Driven Jaynes–Cummings model: bounds on ⟨a†a⟩

A doublet (σz = ±1, σ₊ = σ₋† = |↑⟩⟨↓|) couples to an untruncated oscillator a. In units of a's quantum,
H = a†a + 1.5σz + 1.5(aσ₊ + a†σ₋) + (σ₊ + σ₋).
Enclose ⟨a†a⟩ in the lowest of the states that H connects to |0,↓⟩ (no quanta).

Bounds are rounded outwards (lower ones down, upper ones up), and pivots are rounded down. Widths come from the printed numbers.

aσ₊ annihilates |0,↓⟩, and σ₊ and a†σ₋ alternately generate |0,↓⟩, |0,↑⟩, |1,↓⟩, |1,↑⟩, |2,↓⟩, …. In this chain d(n) = ⟨n|H|n⟩ and β(n) = ⟨n−1|H|n⟩², counting sites from 0.
|j,↓⟩: d(2j) = j − 1.5, β(2j) = 2.25j.
|j,↑⟩: d(2j+1) = j + 1.5, β(2j+1) = 1.
Thus d = −1.5, 1.5, −0.5, 2.5, 0.5, 3.5, 1.5, 4.5, … and β = 0, 1, 2.25, 1, 4.5, 1, 6.75, 1, ….

The lowest state is a trial state for H + εa†a, whose lowest level therefore obeys E(ε) ≤ E(0) + ε⟨a†a⟩. So E(0) is needed from above, and E(±ε) from below. The state ψ = (200, −117, 145, −55, 51, −14, 11, −2, 2) has Σψ² = 80665 and Σdψ² = −60000 + 20533.5 − 10512.5 + 7562.5 + 1300.5 + 686 + 181.5 + 18 + 10 = −40220.5, and the links subtract 2(23400√1 + 16965√2.25 + 7975√1 + 2805√4.5 + 714√1 + 154√6.75 + 22√1 + 4√9) ≥ 127841.8, so ⟨H⟩ ≤ (−40220.5 − 127841.8)/80665 ≤ −2.0834. Its own value of a†a, (21025 + 3025 + 5202 + 392 + 363 + 12 + 16)/80665 ≈ 0.372, is no bound.

For ε = 0.05, d(2j) = 1.05j − 1.5 and d(2j+1) = 1.05j + 1.5. For any weight q > 0, a link can lower the energy by at most qψ(n)² + (β/q)ψ(n−1)², by a completed square. So H ≥ diag R, with R(n) = d(n) − q(n) − β(n+1)/q(n+1) and q(0) = 0. The weights q(2j) = 0.75j and q(2j+1) = 2.5 give
R(2j) = 1.05j − 1.5 − 0.75j − 0.4 = 0.3j − 1.9,
R(2j+1) = 1.05j + 1.5 − 2.5 − 3 = 1.05j − 4.
Beyond site 8, R(n) ≥ R(10) = −0.4 ≥ x = −2.066, so there the pivots of H − x, eliminated inwards by p(n) = d(n) − x − β(n+1)/p(n+1), are at least q(n). From q(9) = 2.5, rounding down:
p(8): 4.766 − 1/2.5 → 4.366
p(7): 6.716 − 9/4.366 → 4.6546
p(6): 3.716 − 1/4.6546 → 3.5011
p(5): 5.666 − 6.75/3.5011 → 3.738
p(4): 2.666 − 1/3.738 → 2.3984
p(3): 4.616 − 4.5/2.3984 → 2.7397
p(2): 1.616 − 1/2.7397 → 1.2509
p(1): 3.566 − 2.25/1.2509 → 1.7672
p(0): 0.566 − 1/1.7672 → 0.0001
All are positive, so E(0.05) ≥ −2.066.

For ε = −0.05, d(2j) = 0.95j − 1.5 and d(2j+1) = 0.95j + 1.5. The same q gives R(2j) = 0.2j − 1.9 and R(2j+1) = 0.95j − 4. Beyond site 8, R(n) ≥ R(10) = −0.9 ≥ x = −2.1035, and from q(9) = 2.5:
p(8): 4.4035 − 1/2.5 → 4.0035
p(7): 6.4535 − 9/4.0035 → 4.2054
p(6): 3.4535 − 1/4.2054 → 3.2157
p(5): 5.5035 − 6.75/3.2157 → 3.4044
p(4): 2.5035 − 1/3.4044 → 2.2097
p(3): 4.5535 − 4.5/2.2097 → 2.517
p(2): 1.5535 − 1/2.517 → 1.1562
p(1): 3.6035 − 2.25/1.1562 → 1.6574
p(0): 0.6035 − 1/1.6574 → 0.0001
So E(−0.05) ≥ −2.1035.

Hence ⟨a†a⟩ ≥ (−2.066 + 2.0834)/0.05 = 0.348 and ⟨a†a⟩ ≤ (−2.0834 + 2.1035)/0.05 = 0.402. With more digits in the energies, and ⟨a†a⟩ ≈ 0.374 as the scale:
last site kept | ε | lower | upper | width/⟨a†a⟩
4 | ±0.1 | 0.22 | 1.24 | 2.7
4 | ±0.01 | −0.79 | 1.56 | 6.3
4 | ±0.001 | −11.4 | 12.1 | 63
8 | ±0.1 | 0.333 | 0.425 | 0.25
8 | ±0.01 | 0.368 | 0.380 | 0.032
8 | ±0.001 | 0.359 | 0.389 | 0.080
13 | ±0.1 | 0.333 | 0.425 | 0.25
13 | ±0.01 | 0.3695 | 0.3786 | 0.024
13 | ±0.001 | 0.37353 | 0.37444 | 0.0024

The curvature −E″(0) ≈ 0.89 adds about 0.89|ε| to the width at small ε, while errors in the energies are divided by |ε|. From the row with last site 13 and ε = ±0.001, 0.37353 ≤ ⟨a†a⟩ ≤ 0.37444.